Local energies for two electrons on a graph of six sites and seven bonds

The bonds ⟨ij⟩ are 1–2, 2–3, 2–4, 2–5, 2–6, 4–6, 5–6. An up and a down electron hop with amplitude −t, and have energy U on the same site and V on bonded sites. Enclose the lowest eigenvalue E₀ for
  t = 1; U = 6; V = −4

Bounds are rounded outwards (lower ones down, upper ones up). Percentages come from the rounded numbers as printed.

Let ψ depend on the particles' sites, in the order named. No off-diagonal element is positive, so by Perron–Frobenius some ground state is nonnegative and has every symmetry. Up to the site permutations (1 3) and (4 5), and exchanging the electrons, the amplitudes (with their weights) are ψ₁ on [1,1] (2), ψ₂ on [1,2] (4), ψ₃ on [1,3] (2), ψ₄ on [1,4] (8), ψ₅ on [1,6] (4), ψ₆ on [2,2] (1), ψ₇ on [2,4] (4), ψ₈ on [2,6] (2), ψ₉ on [4,4] (2), ψ₁₀ on [4,5] (2), ψ₁₁ on [4,6] (4), ψ₁₂ on [6,6] (1). The weight w counts the configurations that share an amplitude. H is symmetric for the squared norm Σ wψ², and ⟨H⟩ = Σ wψ(Hψ)/Σ wψ². On the amplitudes, H acts as
  (Hψ)₁ = 6ψ₁ − 2ψ₂
  (Hψ)₂ = −ψ₁ − 4ψ₂ − ψ₃ − 2ψ₄ − ψ₅ − ψ₆
  (Hψ)₃ = −2ψ₂
  (Hψ)₄ = −ψ₂ − ψ₅ − ψ₇
  (Hψ)₅ = −ψ₂ − 2ψ₄ − ψ₈
  (Hψ)₆ = −4ψ₂ + 6ψ₆ − 4ψ₇ − 2ψ₈
  (Hψ)₇ = −2ψ₄ − ψ₆ − 4ψ₇ − ψ₈ − ψ₉ − ψ₁₀ − ψ₁₁
  (Hψ)₈ = −2ψ₅ − ψ₆ − 2ψ₇ − 4ψ₈ − 2ψ₁₁ − ψ₁₂
  (Hψ)₉ = −2ψ₇ + 6ψ₉ − 2ψ₁₁
  (Hψ)₁₀ = −2ψ₇ − 2ψ₁₁
  (Hψ)₁₁ = −ψ₇ − ψ₈ − ψ₉ − ψ₁₀ − 4ψ₁₁ − ψ₁₂
  (Hψ)₁₂ = −2ψ₈ − 4ψ₁₁ + 6ψ₁₂
The row sums are 4, −10, −2, −3, −4, −4, −11, −12, 2, −4, −9, 0, so E₀ ≥ −12 (Gershgorin).

For any positive ψ, the lowest level is a weighted average of the entry-by-entry ratios Hψ/ψ, as the overlap of ψ with that nonnegative ground state shows. So the least ratio is a lower bound (Barta), while ⟨H⟩ is an upper bound. ψ = (1, 2, 1, 1, 1, 2, 3, 4, 1, 2, 3, 2) gives Hψ = (2, −15, −4, −6, −8, −16, −26, −34, −6, −12, −24, −8), with ratios of about 2, −7.5, −4, −6, −8, −8, −8.67, −8.5, −6, −6, −8, −4. The least gives E₀ ≥ −26/3 ≥ −8.6667, and ⟨H⟩ = (4 − 120 − 8 − 48 − 32 − 32 − 312 − 272 − 12 − 48 − 288 − 16)/(2 + 16 + 2 + 8 + 4 + 4 + 36 + 32 + 2 + 8 + 36 + 4) = −592/77 ≤ −7.6883.

ψ = (1, 6, 2, 3, 4, 9, 14, 19, 4, 7, 13, 7) gives Hψ = (−6, −46, −12, −24, −31, −64, −114, −154, −30, −54, −103, −48), with ratios of about −6, −7.67, −6, −8, −7.75, −7.11, −8.14, −8.11, −7.5, −7.71, −7.92, −6.86. The least gives E₀ ≥ −57/7 ≥ −8.1429, and ⟨H⟩ = (−12 − 1104 − 48 − 576 − 496 − 576 − 6384 − 5852 − 240 − 756 − 5356 − 336)/(2 + 144 + 8 + 72 + 64 + 81 + 784 + 722 + 32 + 98 + 676 + 49) = −5434/683 ≤ −7.9560.

Hence −8.1429 ≤ E₀ ≤ −7.9560, a gap of 4.7% of the trial energy's depth below the best unsymmetrized configuration (at −4). Numerically (uncertified) E₀ ≈ −7.9675, so the lower bound has 94% of the slack.